Effective mass along ∇x from the ground state's density, in a hexagonal lattice with plane group p6mm

In the infinite continuum, H = −∇² + (∇²√ρ)/√ρ has ground state √ρ, where

ρ = 1 − 0.3 C₁ + 0.4 C₂ − 0.15 C₃
C₁ = cos x + cos y + cos(x − y)
C₂ = cos(2x − y) + cos(x − 2y) + cos(x + y)
C₃ = cos(3x − 2y) + cos(3x − y) + cos(2x − 3y) + cos(2x + y) + cos(x − 3y) + cos(x + 2y)

The coordinates are the phases of the reciprocal basis vectors, in which ∇² = ∂x² + ∂x∂y + ∂y². For small k along ∇x the lowest band is φ|k|². Bound φ = m/m*, which is also a mean-field condensate's superfluid fraction at this density.

Bounds are rounded outwards (lower ones down, upper ones up). Percentages come from the printed numbers.

For periodic u, the state √ρ exp(iκ(x + u)) has energy κ²J, where J = ⟨ρ|∇(x + u)|²⟩ is a mean over the cell. The best u is exact to order κ², so φ = min J. Subdividing the cell proves 0.24 ≤ ρ ≤ 3.11, so φ ≥ 0.24. By Cauchy–Schwarz, any conserved current also gives a lower bound. A uniform one gives φ ≥ 1/⟨1/ρ⟩ ≥ 0.68. At fixed x, ρ averages to 1 − 0.3 cos x, so the best u(x) gives the harmonic mean of that, φ ≤ 0.96.

Any u has a residual r = ∇·ρ∇(x + u), and correcting it would lower J by exactly ⟨r (−∇·ρ∇)⁻¹ r⟩. Replacing ρ there by its extremes puts the minimum between J − R/0.24 and J − R/3.11, where R = ⟨r (−∇²)⁻¹ r⟩. These 23 waves are needed, with −∇²f = tf:

wave | t | mean square
f₁ = sin x | 1 | 1/2
f₂ = sin y + sin(x − y) | 1 | 1
f₃ = sin(2x − y) + sin(x + y) | 3 | 1
f₄ = sin(3x − y) + sin(2x + y) | 7 | 1
f₅ = sin(3x − 2y) + sin(x + 2y) | 7 | 1
f₆ = sin(2x − 3y) − sin(x − 3y) | 7 | 1
f₇ = sin 2x | 4 | 1/2
f₈ = sin 2y + sin(2x − 2y) | 4 | 1
f₉ = sin 3x | 9 | 1/2
f₁₀ = sin 3y + sin(3x − 3y) | 9 | 1
f₁₁ = sin(4x − 2y) + sin(2x + 2y) | 12 | 1
f₁₂ = sin(4x − y) + sin(3x + y) | 13 | 1
f₁₃ = sin(4x − 3y) + sin(x + 3y) | 13 | 1
f₁₄ = sin(3x − 4y) − sin(x − 4y) | 13 | 1
f₁₅ = sin 4x | 16 | 1/2
f₁₆ = sin 4y + sin(4x − 4y) | 16 | 1
f₁₇ = sin(5x − 2y) + sin(3x + 2y) | 19 | 1
f₁₈ = sin(5x − 3y) + sin(2x + 3y) | 19 | 1
f₁₉ = sin(5x − y) + sin(4x + y) | 21 | 1
f₂₀ = sin(5x − 4y) + sin(x + 4y) | 21 | 1
f₂₁ = sin 5x | 25 | 1/2
f₂₂ = sin(6x − 3y) + sin(3x + 3y) | 27 | 1
f₂₃ = sin(6x − 2y) + sin(4x + 2y) | 28 | 1

∇x·∇C₁ = −f₁ − 0.5 f₂, ∇x·∇C₂ = −1.5 f₃ and ∇x·∇C₃ = −2.5 f₄ − 2 f₅ − 0.5 f₆. So u = 0 has r = 0.3 f₁ + 0.15 f₂ − 0.6 f₃ + 0.375 f₄ + 0.3 f₅ + 0.075 f₆ and R = 0.3²×(1/2)/1 + 0.15²×1/1 + 0.6²×1/3 + 0.375²×1/7 + 0.3²×1/7 + 0.075²×1/7 ≈ 0.2213, giving 0.07 ≤ φ ≤ 0.93, which gains nothing from below. Next vary u in f₁, f₂, f₃ and f₄.

−∇·(C₁∇f₁) = (1/4) f₂ + (3/4) f₃ + f₇
−∇·(C₂∇f₁) = (1/4) f₂ + (5/4) f₄ + (1/2) f₈
−∇·(C₃∇f₁) = (3/4) f₃ + (1/4) f₆ + (1/2) f₈ + (3/4) f₁₀ + (3/2) f₁₁ + (7/4) f₁₂
−∇·(C₁∇f₂) = (1/2) f₁ − (1/4) f₂ + (3/4) f₃ + f₈
−∇·(C₂∇f₂) = (1/2) f₁ − (1/4) f₂ + (5/4) f₅ + (5/4) f₆ + f₇ − (1/2) f₈
−∇·(C₃∇f₂) = (3/4) f₃ + (1/4) f₄ − (1/4) f₅ + f₇ − (1/2) f₈ + (3/2) f₉ − (3/4) f₁₀ + (3/2) f₁₁ + (7/4) f₁₃ + (7/4) f₁₄
−∇·(C₁∇f₃) = (3/2) f₁ + (3/4) f₂ + (9/4) f₄ + (9/4) f₅ + 3 f₇ + (3/2) f₈
−∇·(C₂∇f₃) = (3/4) f₃ + (9/2) f₉ + (9/4) f₁₀ + 3 f₁₁
−∇·(C₃∇f₃) = (3/2) f₁ + (3/4) f₂ + (3/4) f₅ − (3/4) f₆ + (9/4) f₁₂ + (9/4) f₁₄ + 6 f₁₅ + 3 f₁₆ + (15/4) f₁₇ + (15/4) f₁₈
−∇·(C₁∇f₄) = (9/4) f₃ + (13/4) f₅ + 5 f₇ + (15/2) f₉ + (9/2) f₁₁ + (19/4) f₁₂
−∇·(C₂∇f₄) = (5/2) f₁ + (11/4) f₄ + 2 f₈ + (17/4) f₁₃ + 10 f₁₅ + (23/4) f₁₇
−∇·(C₃∇f₄) = (1/4) f₂ + (7/4) f₅ + (7/4) f₆ + 3 f₁₁ + 4 f₁₆ + (21/4) f₁₉ + (21/4) f₂₀ + (25/2) f₂₁ + (27/4) f₂₂ + 7 f₂₃

With coefficients c₁, c₂, c₃ and c₄, J = 1 − 0.3 c₁ − 0.3 c₂ + 1.2 c₃ − 0.75 c₄ + 0.5 c₁² + 0.05 c₁c₂ − 0.675 c₁c₃ + c₁c₄ + 0.975 c₂² − 0.675 c₂c₃ − 0.075 c₂c₄ + 3.3 c₃² − 1.35 c₃c₄ + 8.1 c₄². Near its minimum, u = 0.17 f₁ + 0.1 f₂ − 0.15 f₃ + 0.02 f₄ has J ≈ 0.8612 and
r = 0.00375 f₁ − 0.001625 f₂ − 0.000375 f₃ + 0.0305 f₄ + 0.152875 f₅ + 0.0535 f₆ − 0.079 f₇ − 0.06225 f₈ + 0.3375 f₉ + 0.142875 f₁₀ + 0.27675 f₁₁ + 0.0225 f₁₂ − 0.00775 f₁₃ − 0.024375 f₁₄ − 0.215 f₁₅ − 0.0555 f₁₆ − 0.130375 f₁₇ − 0.084375 f₁₈ + 0.01575 f₁₉ + 0.01575 f₂₀ + 0.0375 f₂₁ + 0.02025 f₂₂ + 0.021 f₂₃.
Then R ≈ 0.0237 (its largest parts being 27% from f₁₁, 27% from f₉ and 14% from f₅), so 0.762 ≤ φ ≤ 0.854. The best u has the symmetry of ∇x·∇ρ, and all such waves up to a cutoff give:

symmetrized waves in u | J ≤ | φ ≥ | φ ≤ | width/(1 − φ) | time
8 with t ≤ 7 | 0.856 | 0.762 | 0.848 | 51% | 0.9 ms
19 with t ≤ 19 | 0.836 | 0.819 | 0.834 | 8.9% | 0.8 ms
42 with t ≤ 43 | 0.8314 | 0.8294 | 0.8312 | 1.1% | 0.9 ms
94 with t ≤ 100 | 0.830730 | 0.830636 | 0.830723 | 0.051% | 6 ms
207 with t ≤ 223 | 0.8306987 | 0.8306962 | 0.8306985 | 0.0014% | 3 ms

So 1.2038061 ≤ m*/m ≤ 1.2038096. Second order in ρ − 1 gives 1 − 0.2213, which is provably too low, by about 31% of 1 − φ.

Changing the modulation gives:

ρ | second order | certified φ
1 − 0.15 C₁ + 0.2 C₂ − 0.075 C₃ | 0.945 | [0.954, 0.955]
1 + 0.4 C₂ − 0.15 C₃ | 0.846 | [0.825, 0.826]
1 − 0.3 C₁ + 0.4 C₂ | 0.813 | [0.829, 0.830]